Ge–H stretches of difluorogermane with 2 quanta

In difluorogermane (SMILES [F][GeH2][F]), take 2 Ge–H bonds that share their Ge atom, and no other motion. With Δrᵢ a bond's extension and Morse parameters a = 1.45 Å⁻¹, let xᵢ = aᵢΔrᵢ ∈ ℝ, pᵢ = −i∂/∂xᵢ and yᵢ = 1 − exp(−xᵢ). Masses, angles and B3LYP/def2-SVP force constants, rounded, give in cm⁻¹

H = 35.6(p₁² + p₂²) − 0.47p₁p₂ + 33700(y₁² + y₂²) − 160y₁y₂.

With eigenvalues E₀ ≤ E₁ ≤ … counted by multiplicity, enclose the cluster E₃ to E₅, in which the bonds share 2 quanta. All claims are about this model, not about experiment.

Bounds, including derived ones and the highest Ritz value, are rounded outwards (lower ones down, upper ones up), and the fraction paid for each cross term is rounded up. Percentages come from the printed numbers.

Uncoupled, the Morse levels are 2190.635(v + ½) − 35.6(v + ½)². In products of those states the cluster's diagonal energies are 6340.3 for |20⟩, |02⟩; 6411.3 for |11⟩. Moving one quantum gives elements such as ⟨20|H|11⟩ = −12.9; for harmonic bonds 1 and 2 with a single quantum it would be −0.235·30.77 − 80/30.77 = −9.8, where 30.77 is √(33700/35.6). The eigenvalues of this block are the usual local-mode estimate, and are not bounds.

To count levels, pay for each cross term out of its two squares (2|ab| ≤ a² + b²). That leaves 0.993 of the pᵢ² terms and 0.997 of the yᵢ² terms, so H is at least a sum of Morse oscillators with levels 2179.677(v + ½) − 35.3508(v + ½)². It gives E₃ ≥ 6309.2, which is 26.4 too low. But it has just 6 states with at most 2 quanta, and the lowest of the others, |03⟩, proves E₆ ≥ 8276.8.

That is 1861 above the highest Ritz value in those 6 products, 6415.72, so Temple's inequality, with that Ritz vector's variance, gives E₅ ≥ 6415.66. For the other levels it would divide by spacings inside the cluster. Lehmann's method needs only the outer gap: if (H − λ)(H − 8276.8) is negative on a j-dimensional space, then E_(6−j) > λ. The table gives the distance between Lehmann's and Ritz's bounds before rounding (but with their floating-point margins), for three levels and for the widest in the cluster, which is also given relative to the cluster's spread of 80.1.

quanta in the basis | functions | E₀ | E₃ | E₅ | widest | widest/spread | time
≤ 2 | 6 | 0.00022 | 0.030 | 0.050 | 0.050 | 0.062% | 20 ms
≤ 4 | 15 | 1.0×10⁻⁶ | 0.0039 | 0.0030 | 0.0039 | 0.0049% | 20 ms
≤ 6 | 28 | 2.6×10⁻⁸ | 4.4×10⁻⁵ | 2.4×10⁻⁵ | 4.4×10⁻⁵ | 5.5×10⁻⁵% | 30 ms
≤ 8 | 45 | 2.4×10⁻⁸ | 6.5×10⁻⁷ | 3.5×10⁻⁷ | 6.5×10⁻⁷ | 8.1×10⁻⁷% | 30 ms

The best enclosures are 2172.78746 ≤ E₀ ≤ 2172.78747 and the following. The last column is the Ritz state's weight on products with all quanta in one bond, uncertified.

level | enclosure | block's eigenvalue | which is | weight
E₃ | [6335.58976, 6335.58977] | 6335.6026 | too high | 0.95
E₄ | [6340.57510, 6340.57511] | 6340.5960 | too high | 1.00
E₅ | [6415.68785, 6415.68786] | 6415.7101 | too high | 0.05

The same calculation encloses the lower clusters. The lowest 2 levels of a cluster span [18.703, 18.704] with 1 quantum and [4.9853, 4.9854] with 2. So for these Ge–H bonds the span provably shrinks from 1 to 2 quanta.

Gaps and ratios use the printed bounds unless stated. Intermediate decimals and uncertified values are each rounded from full precision.